Is there a gap in a qubit chain with the moves 0011 ↔ 1001 and 0101 ↔ 0110?

Each site of an infinite chain has the states |0⟩, |1⟩, and H = Σhᵢ, where hᵢ acts on 4 consecutive sites as P₁ + P₂ + 2P₃, with orthogonal projectors on
P₁: |0011⟩ − |1001⟩
P₂: 3|0101⟩ − 2|0110⟩
P₃: |1100⟩
Bound Δ, the infimum of the positive spectrum over all finite defects and domain walls between zero-energy states.

All bounds are rounded outwards (lower ones down, upper ones up). The percentage width comes from the printed bounds.

The moves conserve the count N(1). Up to period 3, the repeating patterns on which no term acts are 0 and 1.

Upper bounds. H maps a finite defect in such patterns only to other shapes and positions of it, and any positive level among these is at least Δ (z is the Bloch phase per step, tried at ±1). A search of hundreds of defects for low levels gave these examples:
- …111 00 111… only hops, in steps of 1. On it 2H = 6 − z − z⁻¹. At z = 1 this is 2.
- …111 011 000… and …111 0101 000… form a closed class, which stays in place. On it 13H = [[30,−6], [−6,9]]. Here the lowest level is (39 − 3√65)/26 ≤ 0.5698.
- …000 11 000…, …000 101 000… and …000 1001 000… form a closed class, which stays in place. On it 26H = [[73,−12,−13], [−12,18,0], [−13,0,13]]. Here the lowest level is (13 − √13)/26 ≤ 0.3614.
- …111 000 111… reaches more than 1000 shapes. Keeping 3, 10, 40, 200, 1000 of them, always adding the narrowest neighbour (widths up to 5, 7, 37, 197, 997), and minimizing ⟨H²⟩/⟨H⟩, which ignores zero modes, gives Δ ≤ 0.779, 0.0112, 0.0112, 0.0112, 0.0112.

On 5 sites, h₁+h₂ splits the strings on which it acts into connected classes:
00011 01001 (and 2 more with this spectrum): [[1,−1], [−1,1]]/2, eigenvalues 0, 1
00101 00110 10010: [[18,−12,0], [−12,21,−13], [0,−13,13]]/26, characteristic polynomial x(13x² − 26x + 11), eigenvalues 0, (13 − √26)/13, (13 + √26)/13
00111 10011 11001: [[1,−1,0], [−1,2,−1], [0,−1,5]]/2, characteristic polynomial 4x³ − 16x² + 15x − 2, eigenvalues 0.159, 1.18, 2.66
01010 01100: [[9,−6], [−6,30]]/13, characteristic polynomial 13x² − 39x + 18, eigenvalues (39 − 3√65)/26, (39 + 3√65)/26
11000 (and 1 more with this spectrum): 2

On 7 sites, h₁+h₂+h₃+h₄ has these lowest classes:
the 12 strings connected to 0000111: eigenvalues 0.136, (3 − √5)/4, 0.196, 0.803, …
0001010 0001100 0100100 (and 1 more with this spectrum): [[18,−12,0], [−12,73,−13], [0,−13,13]]/26, characteristic polynomial (x − 3)(13x² − 13x + 3), eigenvalues (13 − √13)/26, (13 + √13)/26, 3
the 9 strings connected to 0001011: eigenvalues 0.0896, 0.225, 0.255, 0.830, …
the 9 strings connected to 0001111: eigenvalues 0.0111, 0.165, 0.473, 0.943, …
the 10 strings connected to 0010111: eigenvalues 0.0916, 0.166, 0.257, 0.833, …
0011111 1001111 1100111 1110011 1111001: [[1,−1,0,0,0], [−1,2,−1,0,0], [0,−1,6,−1,0], [0,0,−1,6,−1], [0,0,0,−1,5]]/2, characteristic polynomial 16x⁵ − 160x⁴ + 580x³ − 912x² + 561x − 70, eigenvalues 0.164, 1.20, 2.12, 2.85, …
0100011 0101001 0110001: [[13,−13,0], [−13,31,−12], [0,−12,60]]/26, characteristic polynomial 26x³ − 104x² + 105x − 18, eigenvalues 0.215, 1.30, 2.49
1000111 1010011 1010101 1010110 1011001 1011010: [[13,−13,0,0,0,0], [−13,26,0,0,−13,0], [0,0,36,−12,−12,0], [0,0,−12,26,0,−12], [0,−13,−12,0,73,0], [0,0,0,−12,0,8]]/26, eigenvalues 0.0384, 0.162, 0.856, 1.20, …

Lower bounds. Let εₘ be the least nonzero level of m consecutive terms with open ends. Terms more than 3 apart commute, so their products are ≥ 0, and ‖h‖ ≤ 2. Squaring the block and adding its translates, as Knabe did, then gives Δ ≥ (mεₘ − 3² × 2)/(m − 3), which no length below makes positive. More flexibly, a semidefinite program makes Σᵢⱼhᵢhⱼ/(m − |i − j|) − γΣhᵢ/m + Y⊗1 − 1⊗Y ≥ 0 on the block, where Y acts on the excited states of m − 1 terms, within each class of strings that they connect. Over all translates Y cancels and only distant products are missing, so H² ≥ γH and Δ ≥ γ.
m | largest matrix | εₘ ≥ | in the class of | unknowns in Y | γ | seconds
4 | 12 | 0.0110 | 0001111 | 77 | fails (≈ −0.83) | 0.08
5 | 23 | 0.0110 | 10001111 | 310 | fails (≈ −0.48) | 0.1
6 | 44 | 0.0110 | 100011111 | 1174 | fails (≈ −0.18) | 0.8
7 | 84 | 0.0110 | 1000111111 | 4643 | 0.00459 | 33
8 | 162 | 0.0110 | 00011111111 | – | not run | 0.2

What mattered at m = 7. Each version of that inequality is limited by a worst block state (uncertified), whose products at distance 0, 1, … add up to about the best γ, in units of its energy. With Y = 0 it has ≈0, 64, <1, 1, 35, ≈0, ≈0% of its energy on successive terms, whereas Y forces equal shares.
version | % of its energy in the leading parts of h | products by distance | γ
Y = 0 | P₂: 65, P₃: 35, the rest: <1 | 1.347, 0.092, −0.119, −1.920, ≈0, ≈0, ≈0 | none
no products beyond distance 3 | P₁: 46, P₂: 43, P₃: 11 | 1.115, −0.212, −0.400, −0.690 | none
full | P₂: 96, P₃: 3, P₁: 1 | 1.0317, −0.1536, −0.7189, −0.1815, 0.0055, 0.0208, 0.0007 | 0.00459

So 0.00459 ≤ Δ ≤ 0.0112, a width of 59% of the upper bound.